Effective mass along ∇y from the ground state's density, in a face-centred orthorhombic lattice with space group Fmm2

In the infinite continuum, H = −∇² + (∇²√ρ)/√ρ has ground state √ρ, where

ρ = 1 − 0.35 C₁ + 0.5 C₂
C₁ = sin 2z
C₂ = cos x cos y cos z

The coordinates are the phases of the reciprocal basis vectors, in which ∇² = ∂x² + 1.5∂y² + 0.5∂z². For small k along ∇y the lowest band is φ|k|². Bound φ = m/m*, which is also a mean-field condensate's superfluid fraction at this density.

Bounds are rounded outwards (lower ones down, upper ones up). Percentages come from the printed numbers.

For periodic u, the state √ρ exp(iκ(y + u)) has energy κ²J, where J = ⟨ρ|∇(y + u)|²⟩ is a mean over the cell. The best u is exact to order κ², so φ = min J/1.5. Subdividing the cell proves 0.26 ≤ ρ ≤ 1.74, so φ ≥ 0.26. By Cauchy–Schwarz, any conserved current also gives a lower bound. A uniform one gives φ ≥ 1/⟨1/ρ⟩ ≥ 0.88, and straight streamlines (Leggett) the mean of each line's harmonic mean, φ ≥ 0.96. At fixed y, ρ averages to 1, so no u(y) improves on φ ≤ 1.

Any u has a residual r = ∇·ρ∇(y + u), and correcting it would lower J by exactly ⟨r (−∇·ρ∇)⁻¹ r⟩. Replacing ρ there by its extremes puts the minimum between J − R/0.26 and J − R/1.74, where R = ⟨r (−∇²)⁻¹ r⟩. These seven waves are needed, with −∇²f = tf:

wave | t | mean square
f₁ = cos x sin y cos z | 3 | 1/8
f₂ = cos x sin y sin z | 3 | 1/8
f₃ = sin 2y | 6 | 1/2
f₄ = cos x sin y sin 3z | 7 | 1/8
f₅ = sin 2y cos 2z | 8 | 1/4
f₆ = cos 2x sin 2y | 10 | 1/4
f₇ = cos 2x sin 2y cos 2z | 12 | 1/8

∇y·∇C₁ = 0 and ∇y·∇C₂ = −1.5 f₁. So u = 0 has r = −0.75 f₁ and R = 0.75²×(1/8)/3 ≈ 0.02344, giving 0.939 ≤ φ ≤ 0.992, which gains nothing from below. Next vary u in f₁.

−∇·(C₁∇f₁) = f₂ + 2 f₄
−∇·(C₂∇f₁) = (3/8) f₃ + (1/2) f₅ + (5/8) f₆ + (3/4) f₇

With coefficient c₁, J = 1.5 + 0.1875 c₁ + 0.375 c₁². Near its minimum, u = −0.25 f₁ has J ≈ 1.47656 and
r = −0.0875 f₂ + 0.046875 f₃ − 0.175 f₄ + 0.0625 f₅ + 0.078125 f₆ + 0.09375 f₇.
Then R ≈ 0.001415 (its largest parts being 39% from f₄, 23% from f₂ and 13% from f₃), so 0.9807 ≤ φ ≤ 0.9839. The best u has the symmetry of ∇y·∇ρ, and all such waves up to a cutoff give:

symmetrized waves in u | J/1.5 ≤ | φ ≥ | φ ≤ | width/(1 − φ) | time
2 with t ≤ 3 | 0.9842 | 0.9812 | 0.9838 | 16% | 1 ms
5 with t ≤ 7 | 0.9837 | 0.9824 | 0.9835 | 6.6% | 0.8 ms
12 with t ≤ 12 | 0.98332 | 0.98311 | 0.98329 | 1.1% | 0.8 ms
29 with t ≤ 23 | 0.983256 | 0.983235 | 0.983253 | 0.11% | 5 ms
71 with t ≤ 39 | 0.9832485 | 0.9832472 | 0.9832483 | 0.0066% | 2 ms
158 with t ≤ 66 | 0.98324801 | 0.98324796 | 0.98324800 | 0.00024% | 8 ms

So 1.01703741 ≤ m*/m ≤ 1.01703746. Second order in ρ − 1 gives 1 − 0.02344/1.5, which is provably too high, by about 6.7% of 1 − φ. Along ∇x, φ lies in [0.9888, 0.9889], so that direction is lighter. Along ∇z, φ lies in [0.9297, 0.9298], so that direction is heavier.

Changing the modulation gives:

ρ | second order | certified φ
1 − 0.175 C₁ + 0.25 C₂ | 0.9961 | [0.9960, 0.9961]
1 + 0.5 C₂ | 0.9844 | [0.9839, 0.9840]
1 − 0.35 C₁ | 1 | 1